Which solvable potential comes closest to a sum of inverse powers?

In the continuum in three dimensions, H = −∇² + V(r) (ħ = 1, mass ½), with V(r) = −1/√r − 2/r. With n radial nodes, bound the levels (n = 0, ℓ = 1), (n = 1, ℓ = 0), (n = 0, ℓ = 2) and (n = 2, ℓ = 0) by pointwise comparison with solvable potentials. Errors, in brackets, are relative to the binding energy.

Bounds are rounded outwards (lower ones down, upper ones up); bounds on U − W may have an extra margin. Errors and the gap come from the printed numbers.

Let U be V plus the centrifugal term. If U − W ≥ c everywhere, min–max puts each level above c plus W's level, and U − W ≤ c puts it below. Each c is proved in interval arithmetic, for rounded parameters. Only some of the forms tried are listed. On each side the last is the best, leaving aside any that barely improves on a simpler one. Errors are measured from the middle of the node count's interval.

For n = 0, ℓ = 1, U = −1/√r − 2/r + 2/r², and a validated node count gives −0.78402 < E < −0.78401.
- The Coulomb form, W = s(s − 1)/r² − b/r, has the level −b²/(2n + 2s)². With s = 2 and b = 2.84: W = 2/r² − 2.84/r and U − W ≥ −0.2977, tightest at r ≈ 2.8. Adding −(2.84/4)² ≈ −0.5041 gives E ≥ −0.802 (2.3%).
- From below, the search found no gain from moving s away from 2 in the Coulomb form.
- Kratzer, with s = 2.52 and b = 4.31: W = 3.8304/r² − 4.31/r and U − W ≤ 0.0003, tightest at r ≈ 2.4 and ∞. Adding −(4.31/5.04)² ≈ −0.731296 gives E ≤ −0.730 (6.9%).
- The trigonometric Rosen–Morse form, W = s(s − 1)α²/sin²(αr) − bα cot(αr), has the level −b²/(2n + 2s)² + α²(n + s)² inside a wall at π/α. With α = 0.12, s = 2.07 and b = 2.87: W = 0.03189456/sin²(0.12r) − 0.3444 cot(0.12r) and U − W ≤ −0.36303, tightest at r ≈ 4.1. Adding 0.2484² − (2.87/4.14)² ≈ −0.41887 gives E ≤ −0.7819 (0.27%).
The gap is 2.6%. This is how far the two best curves lie from U:
r | 1.1 | 2 | 3.3 | 5 | 7.2
probability inside r | 2% | 15% | 50% | 84% | 98%
Coulomb, below | 0.1079 | 0.0106 | 0.0018 | 0.0185 | 0.0417
trigonometric Rosen–Morse, above | 0.0030 | 0.0012 | 0.0005 | 0.0008 | 0.0099

For n = 1, ℓ = 0, U = −1/√r − 2/r, and a validated node count gives −0.7501 < E < −0.7500.
- Coulomb, with s = 1 and b = 2.84: W = −2.84/r and U − W ≥ −0.2977, tightest at r ≈ 2.8. Adding −(2.84/4)² ≈ −0.5041 gives E ≥ −0.802 (6.9%).
- Kratzer, with s = 1.55 and b = 3.79: W = 0.8525/r² − 3.79/r and U − W ≤ 0.0001, tightest at r ≈ 1.4 and ∞. Adding −(3.79/5.1)² ≈ −0.5523 gives E ≤ −0.552 (26%).
- Trigonometric Rosen–Morse, with α = 0.15, s = 1.05 and b = 2.59: W = 0.00118125/sin²(0.15r) − 0.3885 cot(0.15r) and U − W ≤ −0.4327, tightest at r ≈ 5.0. Adding 0.3075² − (2.59/4.1)² ≈ −0.3045 gives E ≤ −0.737 (1.7%).

For n = 0, ℓ = 2, U = −1/√r − 2/r + 6/r², and a validated node count gives −0.484435 < E < −0.484434.
- Coulomb, with s = 3 and b = 3.19: W = 6/r² − 3.19/r and U − W ≥ −0.21009, tightest at r ≈ 5.7. Adding −(3.19/6)² ≈ −0.28267 gives E ≥ −0.4928 (1.7%).
- The Pöschl–Teller form, W = α²s(s − 1)/sinh²(αr) − α²b(b + 1) sech²(αr), has the level −α²(b − s − 2n)² if b > s + 2n. With α = 0.17, s = 2.15 and b = 3.88: W = 0.07145525/sinh²(0.17r) − 0.54720416 sech²(0.17r) and U − W ≥ −0.40465, tightest at r ≈ 3.3 and 7.8. Adding −(0.17·1.73)² ≈ −0.08649 gives E ≥ −0.4912 (1.4%).
- Pöschl–Teller, with α = 0.099, s = 3 and b = 9.64: W = 0.058806/sinh²(0.099r) − 1.0052846496 sech²(0.099r) and U − W ≤ 0, tightest at r ≈ 6.5 and ∞. Adding −(0.099·6.64)² ≈ −0.4321 gives E ≤ −0.432 (11%).
- Kratzer, with s = 3.96 and b = 5.38: W = 11.7216/r² − 5.38/r and U − W ≤ 0, tightest at r ≈ 5.1. Adding −(5.38/7.92)² ≈ −0.4614 gives E ≤ −0.461 (4.8%).
- Trigonometric Rosen–Morse, with α = 0.062, s = 3.15 and b = 3.32: W = 0.02603349/sin²(0.062r) − 0.20584 cot(0.062r) and U − W ≤ −0.244111, tightest at r ≈ 3.7. Adding 0.1953² − (3.32/6.3)² ≈ −0.239570 gives E ≤ −0.48368 (0.16%).

For n = 2, ℓ = 0, U = −1/√r − 2/r, and a validated node count gives −0.4529 < E < −0.4528.
- Pöschl–Teller, with α = 0.45, s = 0.59 and b = 4.81: W = −0.04898475/sinh²(0.45r) − 5.65908525 sech²(0.45r) and U − W ≥ −0.6394, tightest at r ≈ 0.22 and 6.0. Adding −(0.45·0.22)² ≈ −0.0098 gives E ≥ −0.650 (44%).
- Coulomb, with s = 1 and b = 3.19: W = −3.19/r and U − W ≥ −0.2101, tightest at r ≈ 5.7. Adding −(3.19/6)² ≈ −0.2827 gives E ≥ −0.493 (8.9%).
- The oscillator form, W = s(s − 1)/r² + b²r², has the level b(4n + 2s + 1). With s = 1 and b = 0.0235: W = 0.00055225r² and U − W ≤ −0.5156, tightest at r ≈ 15. Adding 0.0235·11 ≈ 0.2585 gives E ≤ −0.257 (43%).
- Kratzer, with s = 2.28 and b = 4.7: W = 2.9184/r² − 4.7/r and U − W ≤ 0, tightest at r ≈ 3.2 and ∞. Adding −(4.7/8.56)² ≈ −0.3015 gives E ≤ −0.301 (34%).
- Trigonometric Rosen–Morse, with α = 0.09, s = 1.09 and b = 2.74: W = 0.00079461/sin²(0.09r) − 0.2466 cot(0.09r) and U − W ≤ −0.3218, tightest at r ≈ 9.9. Adding 0.2781² − (2.74/6.18)² ≈ −0.1192 gives E ≤ −0.441 (2.6%).

By these comparisons, the step from (n = 0, ℓ = 1) up to (n = 1, ℓ = 0) is between −0.021 and 0.065, which leaves their order open.